A few dressed operators in place of all of T1 and T2: 8 electrons in 8 orbitals of 1,3-pentadiene with its C2–C3–C4–C5 dihedral at 135°

1,3-pentadiene (C₅H₈, SMILES C=C/C=C/C, with its heavy atoms numbered from the left), turned about its C3–C4 bond so that the dihedral C2–C3–C4–C5 is 135° (from 180°). Bond lengths in Å: C3–C4 1.33; C4–C5 1.49; C4–H10 1.08; C5–H13 1.09. We keep 8 electrons in 8 atom-centred combinations of RHF/6-31G orbitals, and freeze the other 30. They are 1 = sp(C4→C5), 2 = sp(C5→C4), 3 = sp(C4→H10), 4 = s(H10), 5 = sp(C5→H13), 6 = s(H13), 7 = p(C3), 8 = p(C4).

H = Σ h_pq E_pq + ½ Σ (pq|rs)(E_pq E_rs − δ_qr E_ps), where E_pq = a_p†a_q + b_p†b_q, and a and b annihilate up and down electrons. Our bounds are for this finite model, defined by these rounded integrals, with h_pq = h_qp, (pq|rs) = (qp|rs) = (rs|pq) and all others zero. Repulsion integrals under 8 were replaced by their mean field. All energies are in millihartree.
h11 = −3403, h22 = −3084, h33 = −3345, h44 = −2508, h55 = −2938, h66 = −2305, h77 = −2125, h88 = −3077, h12 = −477, h13 = −125, h14 = −85, h15 = −15, h16 = −47, h17 = 47, h18 = 45, h23 = −41, h24 = −55, h25 = −176, h26 = −76, h27 = −18, h28 = 54, h34 = −403, h35 = −39, h36 = 7, h37 = −56, h38 = −5, h45 = 13, h46 = −17, h47 = 21, h48 = −50, h56 = −401, h57 = −18, h58 = 89, h67 = −6, h68 = 4, h78 = −90
(11|11) = 822, (11|22) = 498, (11|33) = 655, (11|44) = 372, (11|55) = 377, (11|66) = 259, (11|77) = 312, (11|88) = 605, (22|22) = 786, (22|33) = 370, (22|44) = 254, (22|55) = 646, (22|66) = 371, (22|77) = 225, (22|88) = 365, (33|33) = 818, (33|44) = 497, (33|55) = 300, (33|66) = 232, (33|77) = 315, (33|88) = 609, (44|44) = 813, (44|55) = 225, (44|66) = 196, (44|77) = 229, (44|88) = 374, (55|55) = 788, (55|66) = 489, (55|77) = 196, (55|88) = 300, (66|66) = 821, (66|77) = 158, (66|88) = 229, (77|77) = 596, (77|88) = 328, (88|88) = 597
(12|12) = 13, (13|13) = 65, (18|18) = 67, (25|25) = 68, (34|34) = 14, (38|38) = 67, (56|56) = 14
(11|12) = 17, (11|13) = 18, (11|14) = 27, (11|15) = −21, (11|25) = 21, (11|26) = 14, (11|34) = −25, (11|38) = 11, (11|56) = −8, (11|78) = −22, (22|12) = 14, (22|13) = 16, (22|14) = 16, (22|18) = −12, (22|23) = −24, (22|25) = 26, (22|26) = 21, (22|28) = −8, (22|34) = −8, (22|56) = −23, (22|78) = −8, (33|13) = 24, (33|14) = 8, (33|15) = −14, (33|18) = −9, (33|23) = 23, (33|25) = 22, (33|26) = 10, (33|78) = −21, (44|13) = 20, (44|14) = −26, (44|23) = 15, (44|25) = 15, (44|34) = 21, (44|38) = 13, (44|48) = 9, (55|12) = −9, (55|13) = 17, (55|14) = 11, (55|15) = 18, (55|18) = −15, (55|23) = −18, (55|25) = 32, (55|26) = 8, (55|35) = −8, (66|13) = 15, (66|15) = 12, (66|18) = −16, (66|25) = 25, (66|26) = −19, (66|38) = −11, (66|56) = 26, (77|13) = −28, (77|14) = 8, (77|15) = −8, (77|78) = −14, (88|13) = 8, (88|14) = 14, (88|15) = −14, (88|23) = 12, (88|25) = 18, (88|26) = 10, (88|34) = −12, (88|38) = 8, (88|78) = −15
(13|25) = 8, (18|25) = −13, (18|38) = 31

Can we bound the energy E of the lowest singlet to within 0.5 with a few well-chosen sums of cubic operators? The variational 2-RDM (two-electron reduced density matrix) lower bound, or bootstrap, is a semidefinite program. Its unknowns are the one- and two-body moments (expectation values), and it minimizes ⟨H⟩ under conditions that the true state meets. The moments that it finds, the minimizer, need not be those of any state. They can be taken real, and averaged over spin rotations. We start with the sum rules ⟨N⟩ = 8, ⟨E_pq N⟩ = 8⟨E_pq⟩ and ⟨S²⟩ = 0, and with ⟨O†O⟩ ≥ 0 for every O that removes two electrons (the P condition), adds two (Q) or moves one (G). The three-index conditions T1 and T2 are large, so we impose them only on a few chosen operators, such as eigenvectors of their matrices at the current minimizer. Each can give a separate inequality, or a row of a small matrix, which covers their combinations too. At each step we try further conditions, shortlist them by their results, and from that list keep the cheapest that meets the target, or else the cheapest that gains at least two thirds as much as the best.

For orbital 1, say, α1 = a1†a1, β1 = b1†b1, α1′ = 1 − α1, and S1 is its spin. A configuration lists the number of electrons in each orbital. The upper bound comes from a trial state, here the lowest singlet eigenvector, at −15366.52. Its main configurations, with their weights rounded down, are 11111111 13.5%, 11112011 6.1%, 11201111 5.9%, 20111111 4.8%, 02111111 4.7%, 11021111 3.6%. Numbers are computed in floating point unless they are called proved. Proved bounds are rounded outwards. Unproved energies and gains can be off by 1 in their last digit, as we round them so that they add up. Working uses the printed numbers, an expectation value given without working uses the unrounded moments, and a 0 may be a small number rounded.

Step 1. P, Q and G give −15375.20, which leaves a gap of 8.68. We show a few of the moments, rounded, in units of 10⁻⁴. We mostly pick ones that differ a lot from the trial state's, or that a test below depends on.
moment | meaning | trial state | minimizer
S1·S2 | spin correlation of sp(C4→C5) and sp(C5→C4) | −4311 | −4392
S1·S5 | spin correlation of sp(C4→C5) and sp(C5→H13) | −113 | −179
S1·S6 | spin correlation of sp(C4→C5) and s(H13) | 110 | 183
S1·S8 | spin correlation of sp(C4→C5) and p(C4) | 197 | 269
S2·S5 | spin correlation of sp(C5→C4) and sp(C5→H13) | 107 | 180
E31 | an electron from sp(C4→C5) to sp(C4→H10) | −7 | −13
E85 | an electron from sp(C5→H13) to p(C4) | −1422 | −1530
Against the trial state, the minimizer changes the terms of H that move no electrons by −12.9. Among the others, it saves most on moving an electron from sp(C5→H13) to p(C4) (−1.9), then an electron from sp(C4→C5) to sp(C4→H10) (−1.2).

Erdahl's T1 condition is ⟨O†O + OO†⟩ ≥ 0 for any sum O of products of three annihilators. The three-body terms cancel. T2 is like T1, but for products of a creator followed by two annihilators.
We count one eigenvector for each spin multiplet, and mark the quartets with a star. T1's lowest eigenvalues are −47, −45, −43, −39, −38, −37, −34, −34, −32, −30, −29, −28. T2's lowest eigenvalues are −73, −68, −62, −61, −59, −55, −55, −54, −54, −52, −51, −50. The lowest eigenvector of T2 begins 0.22 b3†b8b7 + 0.22 a8†b7a3 + 0.20 a7†b7a4 − 0.20 a8†b7a1 − 0.19 b1†b8b7. These terms carry 21% of its weight, and on their own give ⟨O†O + OO†⟩ = 85, so the small terms are what makes it negative.

To find the numbered tests, we scan thousands of simple three-index inequalities at the minimizer, and pick a few that it breaks, favouring short ones with a large estimated gain.

(1) This tests the spins and occupations of sp(C4→C5), sp(C5→C4) and p(C4) with the T2 operators u = b1†a1a2, v = b6†a2a6 and w = b8†a2a8, writing (u,v) for ⟨u†v + vu†⟩.
(u,u) = ⟨α1β1′α2 + α1′β1α2′⟩ = ⟨β1 − α1β1 + α1α2 − β1α2⟩ = 5029 − 2096 + 5 − 2933 = 5
(v,v) = ⟨α2α6β6′ + α2′α6′β6⟩ = ⟨β6 + α2α6 − α2β6 − α6β6⟩ = 4401 + 2177 − 2298 − 1468 = 2812
(w,w) = ⟨α2α8β8′ + α2′α8′β8⟩ = ⟨β8 + α2α8 − α2β8 − α8β8⟩ = 4891 + 2403 − 2589 − 1434 = 3271
(u,v) = ⟨a1†b6†b1a6⟩ = −122
(u,w) = ⟨a1†b8†b1a8⟩ = −180
(v,w) = ⟨−a6†b8†b6a8⟩ = 65
For O = 20u + v + w, (O,O) = 400(5) + 2812 + 3271 + 40(−122) + 40(−180) + 2(65) = −3867, which is impossible. The trial state gives 6010.

T2′ extends T2 by letting each of its two squares add its own single annihilators, on any of the same orbitals, to O. Three sets in braces give the orbitals for each of O's three factors. Eigenvectors halfway to the trial state are taken at the mean of its moments and the minimizer's.
A condition's cost is its number of Lagrange multipliers: one for an equation or inequality, and r(r + 1)/2 for each spin block with r rows, which makes 6304 for P, Q and G. Its gain is the rise in the bound when we add it and solve again.
To search for good orbitals for a type of condition, we estimate the gains of many choices, solve with up to three of the most promising, and list the best. Other candidates may just take the orbitals of a numbered test. In all we solve with 12 conditions, and list 11.
condition | cost | gain
lowest T2 eigenvector | 1 | 1.08
(1) with any coefficients | 6 | 0.17
10 lowest T1 eigenvectors as separate inequalities | 10 | 1.28
10 lowest T2 eigenvectors as separate inequalities | 10 | 1.74
20 lowest T1 eigenvectors as separate inequalities | 20 | 1.40
20 lowest T2 eigenvectors as separate inequalities | 20 | 1.86
10 lowest T1 eigenvectors as one matrix | 55 | 1.58
10 lowest T1 eigenvectors halfway to the trial state as one matrix | 55 | 1.97
10 lowest T2 eigenvectors as one matrix | 55 | 1.96
T1 on {1,8}{2,3}{1,3,4,8} | 289 | 0.68
T2′ on the commutators [H, a_p] | 300 | 0.00
We keep the 10 lowest T2 eigenvectors as separate inequalities, and the gap falls to 6.94.

Step 2.
moment | meaning | trial state | minimizer
S1·S6 | spin correlation of sp(C4→C5) and s(H13) | 110 | 161
S2·S5 | spin correlation of sp(C5→C4) and sp(C5→H13) | 107 | 161
S3·S4 | spin correlation of sp(C4→H10) and s(H10) | −4339 | −4395
S3·S7 | spin correlation of sp(C4→H10) and p(C3) | −236 | −251
E85 | an electron from sp(C5→H13) to p(C4) | −1422 | −1501

T1's lowest eigenvalues are −38, −35, −33, −32, −32, −30, −30, −29, −28, −27, −26, −25. T2's lowest eigenvalues are −58, −54, −53, −51, −51, −49, −48, −47, −47, −46, −46, −45. The lowest eigenvector of T2 begins 0.31 a8†b7a7 − 0.21 b7†b8b7 − 0.15 b2†b7b5 − 0.14 a7†a8b7 − 0.13 a6†b5a5. These terms carry 20% of its weight, and on their own give ⟨O†O + OO†⟩ = 1167.

(2) This tests the amplitude for moving an electron from sp(C4→H10) to p(C4) with the T1 operators u = a3a4a7 and v = a4a7a8.
(u,u) = ⟨α3α4α7 + α3′α4′α7′⟩ = ⟨1 − α3 − α4 − α7 + α3α4 + α3α7 + α4α7⟩ = 3
(v,v) = ⟨α4α7α8 + α4′α7′α8′⟩ = ⟨1 − α4 − α7 − α8 + α4α7 + α4α8 + α7α8⟩ = 67
(u,v) = ⟨−a8†a3 + a8†a3α4 + a8†a3α7⟩ = −23
For O = 3u + v, (O,O) = 9(3) + 67 + 6(−23) = −44, which is impossible. The trial state gives 37.

We solve with 11 conditions, and list 10.
condition | cost | gain
lowest T1 eigenvector | 1 | 0.12
(2) with any coefficients | 3 | 0.04
10 lowest T1 eigenvectors as separate inequalities | 10 | 0.33
10 lowest T2 eigenvectors as separate inequalities | 10 | 0.37
10 lowest T1 eigenvectors as one matrix | 55 | 0.46
10 lowest T1 eigenvectors halfway to the trial state as one matrix | 55 | 0.83
10 lowest T2 eigenvectors as one matrix | 55 | 0.55
10 lowest T2 eigenvectors halfway to the trial state as one matrix | 55 | 0.92
T1 on {3}{1,3,8}{2,3,4,7} | 174 | 0.19
10 lowest T2 eigenvectors in one matrix with those kept | 210 | 0.94
We keep the 10 lowest T2 eigenvectors halfway to the trial state as one matrix, and the gap falls to 6.02.

Step 3.
moment | meaning | trial state | minimizer
S1·S6 | spin correlation of sp(C4→C5) and s(H13) | 110 | 147
S2·S5 | spin correlation of sp(C5→C4) and sp(C5→H13) | 107 | 147
S3·S4 | spin correlation of sp(C4→H10) and s(H10) | −4339 | −4388
S3·S7 | spin correlation of sp(C4→H10) and p(C3) | −236 | −247
E85 | an electron from sp(C5→H13) to p(C4) | −1422 | −1476

T1's lowest eigenvalues are −34, −31, −30, −28, −27, −26, −26, −24, −23, −22, −22, −21*. T2's lowest eigenvalues are −62, −58, −47, −46, −45, −43, −43, −42, −41, −40, −39, −38. The lowest eigenvector of T2 begins 0.44 a8†b7a7 − 0.35 b7†b8b7 − 0.23 a7†a8b7 + 0.20 a7†b8a8 + 0.17 b6†b7b1. These terms carry 44% of its weight, and on their own give ⟨O†O + OO†⟩ = 2408.

(3) This tests the amplitude for moving an electron from sp(C4→H10) to p(C4) with the T1 operators u = a3a4a7, v = a4a7a8 and w = a1a2a4.
(u,u) = ⟨α3α4α7 + α3′α4′α7′⟩ = ⟨1 − α3 − α4 − α7 + α3α4 + α3α7 + α4α7⟩ = 3
(v,v) = ⟨α4α7α8 + α4′α7′α8′⟩ = ⟨1 − α4 − α7 − α8 + α4α7 + α4α8 + α7α8⟩ = 66
(w,w) = ⟨α1α2α4 + α1′α2′α4′⟩ = ⟨1 − α1 − α2 − α4 + α1α2 + α1α4 + α2α4⟩ = 9
(u,v) = ⟨−a8†a3 + a8†a3α4 + a8†a3α7⟩ = −23
(u,w) = ⟨−a3†a7†a2a1⟩ = 0
(v,w) = ⟨a7†a8†a2a1⟩ = 8
For O = 6u + 2v − w, (O,O) = 36(3) + 4(66) + 9 + 24(−23) − 12(0) − 4(8) = −203, which is impossible. The trial state gives 132. Mixing in 203/335 ≈ 61% of the trial state would repair it, so alone it can close at most that much of the gap.

We solve with 12 conditions, and list 11.
condition | cost | gain
lowest T1 eigenvector | 1 | 0.10
(3) alone | 1 | 0.03
10 lowest T1 eigenvectors as separate inequalities | 10 | 0.31
10 lowest T2 eigenvectors as separate inequalities | 10 | 0.37
20 lowest T1 eigenvectors as separate inequalities | 20 | 0.39
10 lowest T1 eigenvectors as one matrix | 55 | 0.41
10 lowest T2 eigenvectors as one matrix | 55 | 0.45
10 lowest T2 eigenvectors halfway to the trial state as one matrix | 55 | 0.74
T1 on {3}{1,3,8}{2,4,7} | 141 | 0.06
T2′ on the commutators [H, a_p] | 300 | 0.00
10 lowest T2 eigenvectors in one matrix with those kept | 465 | 1.00
We keep the 10 lowest T2 eigenvectors halfway to the trial state as one matrix, and the gap falls to 5.28.

Step 4.
moment | meaning | trial state | minimizer
S3·S4 | spin correlation of sp(C4→H10) and s(H10) | −4339 | −4372
S3·S7 | spin correlation of sp(C4→H10) and p(C3) | −236 | −281
S4·S8 | spin correlation of s(H10) and p(C4) | −237 | −285
E31 | an electron from sp(C4→C5) to sp(C4→H10) | −7 | −16
E85 | an electron from sp(C5→H13) to p(C4) | −1422 | −1457
Against the trial state, the minimizer changes the terms of H that move no electrons by −7.7. Among the others, it saves most on moving an electron from sp(C5→H13) to p(C4) (−0.6), then an electron from sp(C4→C5) to sp(C4→H10) (−0.5), then a pair from sp(C5→C4) to sp(C5→H13) (−0.5).

T1's lowest eigenvalues are −29, −27, −25, −24, −22, −21, −20, −19, −18, −17, −17, −15. T2's lowest eigenvalues are −42, −41, −38, −36, −36, −35, −34, −33, −32, −31, −31, −30. The lowest eigenvector of T2 begins 0.34 a8†b7a7 − 0.28 b7†b8b7 + 0.20 a7†b8a8 + 0.19 b1†b8b7 + 0.19 b8†b8b7. These terms carry 31% of its weight, and on their own give ⟨O†O + OO†⟩ = 412.

(4) This tests the amplitude for moving an electron from sp(C4→H10) to p(C4) with the T1 operators u = a3a4a7, v = a5a6a7 and w = a4a7a8.
(u,u) = ⟨α3α4α7 + α3′α4′α7′⟩ = ⟨1 − α3 − α4 − α7 + α3α4 + α3α7 + α4α7⟩ = 3
(v,v) = ⟨α5α6α7 + α5′α6′α7′⟩ = ⟨1 − α5 − α6 − α7 + α5α6 + α5α7 + α6α7⟩ = 5
(w,w) = ⟨α4α7α8 + α4′α7′α8′⟩ = ⟨1 − α4 − α7 − α8 + α4α7 + α4α8 + α7α8⟩ = 62
(u,v) = ⟨a5†a6†a4a3⟩ = −6
(u,w) = ⟨−a8†a3 + a8†a3α4 + a8†a3α7⟩ = −20
(v,w) = ⟨−a4†a8†a6a5⟩ = 10
For O = 5u + 2v + w, (O,O) = 25(3) + 4(5) + 62 + 20(−6) + 10(−20) + 4(10) = −123, which is impossible. The trial state gives 102.

We solve with 11 conditions, and list 10.
condition | cost | gain
lowest T1 eigenvector | 1 | 0.13
lowest T2 eigenvector | 1 | 0.07
(4) with any coefficients | 6 | 0.04
10 lowest T1 eigenvectors as separate inequalities | 10 | 0.28
10 lowest T2 eigenvectors as separate inequalities | 10 | 0.37
10 lowest T1 eigenvectors as one matrix | 55 | 0.37
10 lowest T1 eigenvectors halfway to the trial state as one matrix | 55 | 0.61
10 lowest T2 eigenvectors as one matrix | 55 | 0.45
T1 on {1}{2,8}{1,2,4,5,7,8} | 199 | 0.03
10 lowest T2 eigenvectors in one matrix with those kept | 820 | 1.19
We keep the 10 lowest T2 eigenvectors in one matrix with those kept, and the gap falls to 4.09.

Step 5.
moment | meaning | trial state | minimizer
S1·S3 | spin correlation of sp(C4→C5) and sp(C4→H10) | 110 | 144
S3·S4 | spin correlation of sp(C4→H10) and s(H10) | −4339 | −4363
S4·S6 | spin correlation of s(H10) and s(H13) | −18 | 5
S4·S8 | spin correlation of s(H10) and p(C4) | −237 | −275
E85 | an electron from sp(C5→H13) to p(C4) | −1422 | −1445

T1's lowest eigenvalues are −16, −15, −14, −14, −13, −12, −12, −11, −10, −10, −9.3, −8.8. T2's lowest eigenvalues are −23, −22, −21, −20, −19, −19, −18, −18, −17, −17, −17, −17. The lowest eigenvector of T2 begins 0.28 b8†b6b5 + 0.17 a5†a8b6 + 0.17 a8†b6a6 + 0.16 a6†a8b5 + 0.15 a8†b6a5. These terms carry 18% of its weight, and on their own give ⟨O†O + OO†⟩ = 133.

(5) This tests the amplitude for moving two electrons from sp(C4→H10) and s(H10) to sp(C5→H13) and s(H13) with the T1 operators u = a3a4a8, v = a5a6a8 and w = a3a7a8.
(u,u) = ⟨α3α4α8 + α3′α4′α8′⟩ = ⟨1 − α3 − α4 − α8 + α3α4 + α3α8 + α4α8⟩ = 3
(v,v) = ⟨α5α6α8 + α5′α6′α8′⟩ = ⟨1 − α5 − α6 − α8 + α5α6 + α5α8 + α6α8⟩ = 5
(w,w) = ⟨α3α7α8 + α3′α7′α8′⟩ = ⟨1 − α3 − α7 − α8 + α3α7 + α3α8 + α7α8⟩ = 68
(u,v) = ⟨a5†a6†a4a3⟩ = −6
(u,w) = ⟨−a7†a4 + a7†a4α3 + a7†a4α8⟩ = −16
(v,w) = ⟨a3†a7†a6a5⟩ = 12
For O = 7u + 4v + w, (O,O) = 49(3) + 16(5) + 68 + 56(−6) + 14(−16) + 8(12) = −169, which is impossible. The trial state gives 230. So alone it can close at most 169/399 ≈ 42% of the gap.

condition | cost | gain
lowest T1 eigenvector | 1 | 0.11
(5) alone | 1 | 0.02
10 lowest T1 eigenvectors as separate inequalities | 10 | 0.29
10 lowest T2 eigenvectors as separate inequalities | 10 | 0.35
10 lowest T1 eigenvectors as one matrix | 55 | 0.40
10 lowest T1 eigenvectors halfway to the trial state as one matrix | 55 | 0.64
10 lowest T2 eigenvectors as one matrix | 55 | 0.42
10 lowest T2 eigenvectors halfway to the trial state as one matrix | 55 | 0.67
10 lowest T2 eigenvectors in one matrix with those kept | 1275 | 0.65
We keep the 10 lowest T2 eigenvectors halfway to the trial state as one matrix, and the gap falls to 3.42.

Step 6.
moment | meaning | trial state | minimizer
S3·S5 | spin correlation of sp(C4→H10) and sp(C5→H13) | −15 | 13
S3·S6 | spin correlation of sp(C4→H10) and s(H13) | 11 | −19
S4·S6 | spin correlation of s(H10) and s(H13) | −18 | 12
E31 | an electron from sp(C4→C5) to sp(C4→H10) | −7 | −11
E85 | an electron from sp(C5→H13) to p(C4) | −1422 | −1439

T1's lowest eigenvalues are −13, −12, −11, −10, −10, −9.4, −9.0, −8.6, −7.2, −7.0, −6.6, −6.5*. T2's lowest eigenvalues are −18, −16, −16, −15, −15, −15, −14, −14, −14, −13, −13, −13. The lowest eigenvector of T2 begins 0.25 b8†b6b5 − 0.16 b4†b6b5 + 0.16 b8†b4b3 − 0.15 b8†b2b1 + 0.14 a8†a6b5. These terms carry 16% of its weight, and on their own give ⟨O†O + OO†⟩ = 63.

condition | cost | gain
lowest T1 eigenvector | 1 | 0.06
10 lowest T1 eigenvectors as separate inequalities | 10 | 0.23
10 lowest T2 eigenvectors as separate inequalities | 10 | 0.26
20 lowest T1 eigenvectors as separate inequalities | 20 | 0.28
20 lowest T2 eigenvectors as separate inequalities | 20 | 0.28
10 lowest T1 eigenvectors as one matrix | 55 | 0.30
10 lowest T2 eigenvectors as one matrix | 55 | 0.31
10 lowest T2 eigenvectors in one matrix with those kept | 1830 | 0.75
We keep the 10 lowest T2 eigenvectors in one matrix with those kept, and the gap falls to 2.67.

We stop here, at our limit of six steps.

These six additions cost 2825, and fall short of the target. Leaving out each addition in turn would lose 0.00, 0.00, 0.00, 0.00, 0.00 and 0.75. For comparison, P, Q and G would leave 2.16 with all of T1 at a cost of 15792, or 0.13 with all of T2′ at a cost of 164856.

For the conditions that we kept, the Lagrange multipliers write H as a constant plus terms with nonnegative expectation values (a sum-of-squares certificate, too long to print). Rounding them and the trial state, checking in exact arithmetic and rounding the result outwards proves −15369.20 ≤ E ≤ −15366.51.
Evaluating the certificate in the trial state shows where the remaining gap is, rounded so as to add up: 0.19 in P, 0.11 in Q, 0.95 in G and 1.42 in step 6's addition. The other conditions have under 0.01 each.